Contact forces on a line: energy bounds for AAABBB with masses 2 : 3

Particles on a continuous line, at zero total momentum, have H = Σpᵢ²/2mᵢ − Σgᵢⱼ δ(xᵢ − xⱼ), with ħ = 1, masses m_A = 2 and m_B = 3, and couplings g_AA = 1, g_AB = 1 and g_BB = −1. Like particles are bosons. Bound the bottom E of the spectrum of AAABBB, and test its stability.

Bounds given as decimals are rounded outwards (lower ones down, upper ones up), and decimal values of ε down. Percentages come from the printed numbers.

Pairs. If the kinetic energy is shared out as Σaᵢⱼpᵢⱼ², with pᵢⱼ conjugate to xᵢ − xⱼ, each attractive pair contributes at least −g²/4a. With μ the reduced mass, the naive a = 1/(10μ) drops the pairs' overall motion, and Hall and Post's a = (mᵢ + mⱼ)/(2μΣm) does not. Their optimized version also mixes spectators' momenta into each pᵢⱼ (particles are numbered alphabetically). Percentages are gaps to the best upper bound, relative to its size.
The attractive pairs AA and AB get a = (1/10, 1/12) and E ≥ 3 × (−5/2) + 9 × (−3) = −69/2 (261%), or a = (2/15, 5/36) and E ≥ 3 × (−15/8) + 9 × (−9/5) = −873/40 (128%). With p₁₂ = (p₁ − p₂)/2 and p₁₄ = (p₁ − p₄)/2 + (1/76)(p₂ + p₃) + (5/76)(p₅ + p₆), the shares can be a = (0.16885, 0.17349), rounded down, and E ≥ −17.411 (82%).

Orderings. Cut space into the orderings of the particles, and split each contact's g into shares y and y′ for the two orderings that meet there. In one ordering, give the particles numbers u that step up by y from left to right. Completing the squares |∂ᵢΨ + 2mᵢuᵢΨ|², with Σmu shifted to 0, absorbs those shares and leaves the energy ε = −2[Σmu² − (Σmu)²/Σm], so E ≥ min ε. One choice is y = g/2. Another is Barta's, 2mᵢuᵢ = −∂ᵢ ln ψ for ψ = exp(−Σκᵢⱼ|xᵢ − xⱼ|) with κ = μg, and then ε is ψ's local energy. Mirror images are counted together.
Here κ = 1 (AA), 6/5 (AB) and −3/2 (BB).
ordering | ε for y = g/2 | 2mu from ψ | its ε
AAABBB | −34/5 | −28/5, −18/5, −8/5, 33/5, 18/5, 3/5 | −106/5
AABABB | −38/3 | −28/5, −18/5, 21/5, 4/5, 18/5, 3/5 | −82/5
AABBAB | −34/5 | −28/5, −18/5, 21/5, 6/5, 16/5, 3/5 | −422/25
AABBBA | −58/15 | −28/5, −18/5, 21/5, 6/5, −9/5, 28/5 | −566/25
ABAABB | −202/15 | −28/5, 9/5, −6/5, 4/5, 18/5, 3/5 | −278/25
ABABAB | −109/5 | −28/5, 9/5, −6/5, 6/5, 16/5, 3/5 | −58/5
ABABBA | −118/15 | −28/5, 9/5, −6/5, 6/5, −9/5, 28/5 | −434/25
ABBAAB | −46/5 | −28/5, 9/5, −6/5, 6/5, 16/5, 3/5 | −58/5
BAAABB | −76/5 | −3/5, −16/5, −6/5, 4/5, 18/5, 3/5 | −134/25
BAABAB | −358/15 | −3/5, −16/5, −6/5, 6/5, 16/5, 3/5 | −146/25
Halving is limited by BAABAB, where u = (0, 1/2, 1, 3/2, 2, 5/2) and E ≥ −2[36 − 19²/15] = −358/15 (150%). Barta's choice is limited by AABBBA, and gives E ≥ −566/25 (137%).

Best shares. Maximizing min ε, with y + y′ ≥ g at each contact, is a convex problem, whose solution is rounded here. The last column compares its multipliers with the orderings' probabilities in the best one-term trial state, each rounded so that they add up to 1.
ordering | y | ε | probability
AAABBB | 0.5, 0.5, 0.88, −0.5, −0.32 | −10.412 | 0.088 / 0.045
AABABB | 0.5, 0.89, 0.12, 0.29, −0.5 | −10.507 | 0.101 / 0.067
AABBAB | 0.5, 1.04, −0.5, 0.71, −0.19 | −10.400 | 0.091 / 0.073
AABBBA | 0.5, 1.08, −0.5, −0.5, 1.19 | −10.414 | 0.072 / 0.039
ABAABB | 0.93, 0.11, 0.5, 0.39, −0.5 | −10.277 | 0.113 / 0.101
ABABAB | 1.04, −0.04, 0.35, 0.61, −0.18 | −10.513 | 0.106 / 0.110
ABABBA | 1.07, −0.08, 0.5, −0.5, 1.18 | −10.430 | 0.083 / 0.058
ABBAAB | 1.13, −0.5, 0.65, 0.5, −0.07 | −10.383 | 0.103 / 0.110
BAAABB | 0.07, 0.5, 0.5, 0.5, −0.5 | −10.412 | 0.121 / 0.190
BAABAB | −0.04, 0.5, 0.5, 0.5, −0.13 | −10.456 | 0.122 / 0.207
So E ≥ −10.513, and with six decimals in y, E ≥ −10.420 (9.0%, 0.1 s).

Upper bounds. The state exp(−Σ c × gap between neighbours) is continuous if each rate c depends only on the two groups that the gap separates, and an ordering then has weight Π1/c, as does its mirror image.
Barta's ψ has c = 28/5 (A|AABBB), 3/5 (B|AAABB), 46/5 (AA|ABBB), 19/5 (AB|AABB), 21/5 (BB|AAAB), 54/5 (AAA|BBB) and 5 (AAB|ABB), and the weighted mean of its ε gives E ≤ −7.004. Rates (4.9, 2.6, 8.1, 5.4, 5.9, 9.7, 6.5) give −9.390, and a sum of six such terms gives −9.558 (11 s).

Result. The same method bounds the fragments, whose energies are the break-up thresholds. For the whole cluster, −10.420 ≤ E ≤ −9.558. The thresholds obey E(AAABB) ≥ −8.311, E(AAAB) + E(BB) ≥ −5.499, E(AABBB) ≥ −4.671 and E(AABB) + E(AB) ≥ −4.250, and the rest are no lower than the last, so AAABBB is stable by at least 1.2.